Ground-state bootstrap of a loop of three Josephson junctions

Superconducting islands 1 and 2 and the ground, 0, are joined by the junctions 1–0 (two pairs at a time), 1–2 (flux phase π/2) and 2–0 (area 0.5). A junction of the default area, 1, has capacitance C and Josephson energy 1, in units of e²/2C. A further capacitance 0.5C joins 2–0. H = 4nᵀc⁻¹n + V, where c is the capacitance matrix in units of C, nⱼ = −i ∂/∂φⱼ counts Cooper pairs, with no cut-off, and
  V = −0.5 cos φ₂ − cos 2φ₁ + sin(φ₁ − φ₂).
Bound the ground energy E₀ on both sides.

Bounds, including derived ones, are rounded outwards (lower ones down, upper ones up). Gaps and growth factors come from the printed numbers.

Here c = [2, −1; −1, 2], so the charging energy is (8n₁² + 8n₁n₂ + 8n₂²)/3. The ground state is invariant under (φ₁, φ₂) → (−φ₁ + π, −φ₂). For an angle θ, write i[H, θ] = 2κm with [θ, m] = i, and V′ = i[m, V]. The stationarity of m sin tθ is the recursion 2κt⟨m cos tθ m⟩ = ⟨V′ sin tθ⟩ − ½κt³⟨cos tθ⟩. For instance, at t = 1:
  θ = 2φ₁: κ = 32/3, m = 0.5n₁ + 0.25n₂, V′ = 0.125 sin φ₂ + sin 2φ₁ + 0.25 cos(φ₁ − φ₂)
    ⟨m cos θ m⟩ = (24 − 256⟨cos 2φ₁⟩ + 6⟨sin(φ₁ + φ₂)⟩ − 3⟨cos(2φ₁ + φ₂)⟩ + 3⟨cos(2φ₁ − φ₂)⟩ − 24⟨cos 4φ₁⟩ + 6⟨sin(3φ₁ − φ₂)⟩)/1024
  θ = φ₁ − φ₂: κ = 8/3, m = 0.5n₁ − 0.5n₂, V′ = −0.25 sin φ₂ + sin 2φ₁ + cos(φ₁ − φ₂)
    ⟨m cos θ m⟩ = (3⟨cos φ₁⟩ + 12⟨cos(φ₁ + φ₂)⟩ − 32⟨cos(φ₁ − φ₂)⟩ − 3⟨cos(φ₁ − 2φ₂)⟩ − 12⟨cos(3φ₁ − φ₂)⟩ + 12⟨sin(2φ₁ − 2φ₂)⟩)/128
  θ = φ₂: κ = 8/3, m = 0.5n₁ + n₂, V′ = 0.5 sin φ₂ + sin 2φ₁ − 0.5 cos(φ₁ − φ₂)
    ⟨m cos θ m⟩ = (3 − 3⟨sin φ₁⟩ − 16⟨cos φ₂⟩ − 3⟨cos 2φ₂⟩ − 6⟨cos(2φ₁ + φ₂)⟩ + 6⟨cos(2φ₁ − φ₂)⟩ + 3⟨sin(φ₁ − 2φ₂)⟩)/64

For a real periodic F, H is the local energy ε = (H exp F)/exp F plus a positive form in the operators ∂ⱼ − ∂ⱼF. Take
  F = 0.16 cos φ₂ + 0.08 cos 2φ₁ − 0.28 sin(φ₁ − φ₂)
  ∂₁F = −0.16 sin 2φ₁ − 0.28 cos(φ₁ − φ₂)
  ∂₂F = −0.16 sin φ₂ + 0.28 cos(φ₁ − φ₂)
  ε = (−648 + 224 sin φ₁ − 275 cos φ₂ − 550 cos 2φ₁ − 224 sin(φ₁ + φ₂) + 950 sin(φ₁ − φ₂) + 128 cos 2φ₂ + 128 cos(2φ₁ + φ₂) − 128 cos(2φ₁ − φ₂) − 224 sin(φ₁ − 2φ₂) + 128 cos 4φ₁ − 224 sin(3φ₁ − φ₂) − 392 cos(2φ₁ − 2φ₂))/3750
A sum of squares proves ε ≥ −0.56, so E₀ ≥ −0.56.

At level L, an operator O combines products of up to L of V's exponentials, and of up to L − 1 with one nⱼ. Every state has ⟨O†O⟩ ≥ 0, and the ground state is stationary and has ⟨O†[H, O]⟩ ≥ 0 too. The least and greatest ⟨H⟩ that they allow bound E₀, by exactly checked semidefinite duals. The gap is from the lower bound to the best trial energy, relative to the energy gained from V, −E₀ ≈ 0.271.

L | operators | lower, from ⟨O†O⟩ alone | lower | upper | gap | seconds
1 | 9 | −0.591 | −0.353 | none | 0.30 | 0.09
2 | 39 | −0.2771 | −0.27113 | 1.468 | 6.1×10⁻⁴ | 0.8
3 | 103 | −0.27108 | −0.270964757 | 0.666 | 1.1×10⁻⁸ | 19

Trial states give E₀ ≤ −0.098 (a product state) and E₀ ≤ −0.270964754 (all |nⱼ| ≤ 15). The bootstrap's upper bound can't pass about 0.22, the ground energy with n shifted by (0.5, 0), whose commutators are the same. With constraints left out at level 2:

restriction | lower | distance from the best trial energy grows by
no exponential multiplies an nⱼ | −0.2771 | ×37
only multiples of one term's angle | −0.2769 | ×36
⟨O†[H, O]⟩ ≥ 0 only at level 1, stationarity kept | −0.2750 | ×24
no product of two exponentials | −0.285 | ×85
no new operator uses 2φ₁ | −0.2786 | ×46

The constraints bound other means too. The last two columns are uncertified.

mean of | certified at level 2, with ⟨H⟩ ≤ the trial energy | an optimum of ⟨O†O⟩ ≥ 0 at level 1 | product state
cos 2φ₁ | [0.0923, 0.0943] | 0.25 | 0.091
sin(φ₁ − φ₂) | [−0.3432, −0.3354] | −0.51 | −0.011
cos φ₂ | [0.1795, 0.1872] | 0.46 | 0.20
n₁² | [0.0765, 0.0798] | 0.11 | 0.019
n₁n₂ | [−0.0613, −0.0583] | −0.065 | 0 within 10⁻⁴
n₂² | [0.0752, 0.0784] | 0.10 | 0.021

O = −sin φ₂ − 0.5 cos(φ₁ − φ₂) has zero mean, ⟨O[H, O]⟩ ≤ 1.617 and ⟨O²⟩ ≥ 0.603, so E₁ − E₀ ≤ 2.682 (diagonalization gives 1.964). Second-order perturbation theory gives −0.2813, which is provably too low.